Ising octahedron of six spins with a mode that stretches three bonds

With Pauli matrices X, Y, Z, and no cut-off on the quanta, whose energy is the unit,
H = h + a†a + gV(a + a†), g = 0.6,
h = 0.5(X₁ + X₂ + X₃ + X₄ + X₅ + X₆) + 0.5(Z₁Z₂ + Z₁Z₃ + Z₁Z₄ + Z₁Z₅ + Z₂Z₃ + Z₂Z₄ + Z₂Z₆ + Z₃Z₅ + Z₃Z₆ + Z₄Z₅ + Z₄Z₆ + Z₅Z₆),
V = Z₁Z₅ + Z₂Z₄ + Z₃Z₆.
Enclose the lowest energy E.

Bounds are rounded outwards (lower ones down, upper ones up). Gaps come from the printed numbers.

h has the lowest level −3.934. With |A|² = A†A, dropping |a + gV|² leaves h − 0.36V² ≥ −5.929, where
V² = 3 + 2(Z₁Z₂Z₄Z₅ + Z₁Z₃Z₅Z₆ + Z₂Z₃Z₄Z₆).
The bound ignores the commutators
C = [h, V] = −i(Y₁Z₅ + Z₁Y₅ + Y₂Z₄ + Z₂Y₄ + Y₃Z₆ + Z₃Y₆),
D = [V, C] = −2(X₁ + X₂ + X₃ + X₄ + X₅ + X₆),
C†C = 6 + 2(X₁X₅ + X₂X₄ + X₃X₆) + 2(Y₁Y₂Z₄Z₅ + Y₁Z₂Y₄Z₅ + Z₁Y₂Z₄Y₅ + Z₁Z₂Y₄Y₅ + Y₁Y₃Z₅Z₆ + Y₁Z₃Z₅Y₆ + Z₁Y₃Y₅Z₆ + Z₁Z₃Y₅Y₆ + Y₂Y₃Z₄Z₆ + Y₂Z₃Z₄Y₆ + Z₂Y₃Y₄Z₆ + Z₂Z₃Y₄Y₆).

Eigenstates have ⟨[H, Va]⟩ = ⟨(C − V)a − gV²⟩ = 0. Adding cg times this and its adjoint turns the square into |a + g(1 − c)V − gcC|², and leaves h − g²[(1 + c²)V² − c(1 − c)D + c²C†C]. Its lowest level, a lower bound on E for any c, is at least −5.875 at c = 0.03, −5.849 at 0.05, −5.817 at 0.1, −5.833 at 0.15 and −5.898 at 0.2 (near the best of eleven values tried, 20 ms in all). For c = 0.1 the operator is
h − 0.3636V² + 0.0324D − 0.0036C†C = −1.1124 + 0.4352(X₁ + X₂ + X₃ + X₄ + X₅ + X₆) + 0.5(Z₁Z₂ + Z₁Z₃ + Z₁Z₄ + Z₁Z₅ + Z₂Z₃ + Z₂Z₄ + Z₂Z₆ + Z₃Z₅ + Z₃Z₆ + Z₄Z₅ + Z₄Z₆ + Z₅Z₆) − 0.0072(X₁X₅ + X₂X₄ + X₃X₆) − 0.0072(Y₁Y₂Z₄Z₅ + Y₁Z₂Y₄Z₅ + Z₁Y₂Z₄Y₅ + Z₁Z₂Y₄Y₅ + Y₁Y₃Z₅Z₆ + Y₁Z₃Z₅Y₆ + Z₁Y₃Y₅Z₆ + Z₁Z₃Y₅Y₆ + Y₂Y₃Z₄Z₆ + Y₂Z₃Z₄Y₆ + Z₂Y₃Y₄Z₆ + Z₂Z₃Y₄Y₆) − 0.7272(Z₁Z₂Z₄Z₅ + Z₁Z₃Z₅Z₆ + Z₂Z₃Z₄Z₆).

The adiabatic bound works with the coordinate q = (a + a†)/2 instead. The zero-point energy of an oscillator of frequency κ gives a†a ≥ (1 − κ²)q² − (1 − κ)/2, and what is left can be minimized at each q. The lowest level of h + 1.2qV is concave in q, so it lies above its chords, and its slope is at most 3.6 in size. At q = −2.4, −2, …, 2.4 it is at least −9.125, −7.796, −6.531, −5.386, −4.472, −3.924, −3.934, −4.624, −5.707, −6.951, −8.269, −9.626, −11.007. With κ = 0.1 the worst piece is −2.841 − 3.3925q + 0.99q² − 0.45, at q ≈ 1.713, so E ≥ −6.198. A finer and wider grid gives −6.195 at κ = 0.1, and a coherent state at q = 1.7 gives E ≤ −5.715.

Ritz gives −4.506 with 1 quantum, −4.958 with 2, −5.474 with 4, −5.729 with 8 and −5.7412309 with 16. From below, E ≥ x if every 64×64 pivot Fₙ = h + n − x − (n + 1)g²VFₙ₊₁⁻¹V is positive, where a completed square shows Fₙ ≥ n/2 for large n. With that and Ritz at 28 quanta, E is in [−5.7412312, −5.7412311] (0.2 s). Relative to the shift from h's level (≈ 1.81) the gaps are 10% (square), 4.2% (commutator) and 25% (adiabatic).

uncertified means | h | V² | D | C†C
lowest level at c = 0 | −3.24 | 7.47 | 5.76 | 8.49
at c = 0.1 | −3.08 | 7.87 | 4.84 | 9.15
Ritz state, with ⟨a†a⟩ ≈ 2.8 | −2.91 | 8.14 | 4.06 | 10.44

As g varies, with the lower bounds on the left:
g | square | commutator (c) | adiabatic (κ) | E | coherent state
0.15 | −4.011 | −3.988 (0.2) | −4.096 (0.8) | [−3.973, −3.972] | −3.949
0.3 | −4.276 | −4.192 (0.2) | −4.394 (0.45) | [−4.131, −4.130] | −4.049
0.45 | −4.858 | −4.728 (0.15) | −5.025 (0.2) | [−4.632, −4.631] | −4.570
0.6 | −5.929 | −5.817 (0.1) | −6.195 (0.1) | [−5.742, −5.741] | −5.715
0.9 | −9.632 | −9.570 (0.05) | −10.017 (0.05) | [−9.531, −9.530] | −9.521
1.2 | −15.161 | −15.124 (0.03) | −15.597 (0) | [−15.100, −15.099] | −15.090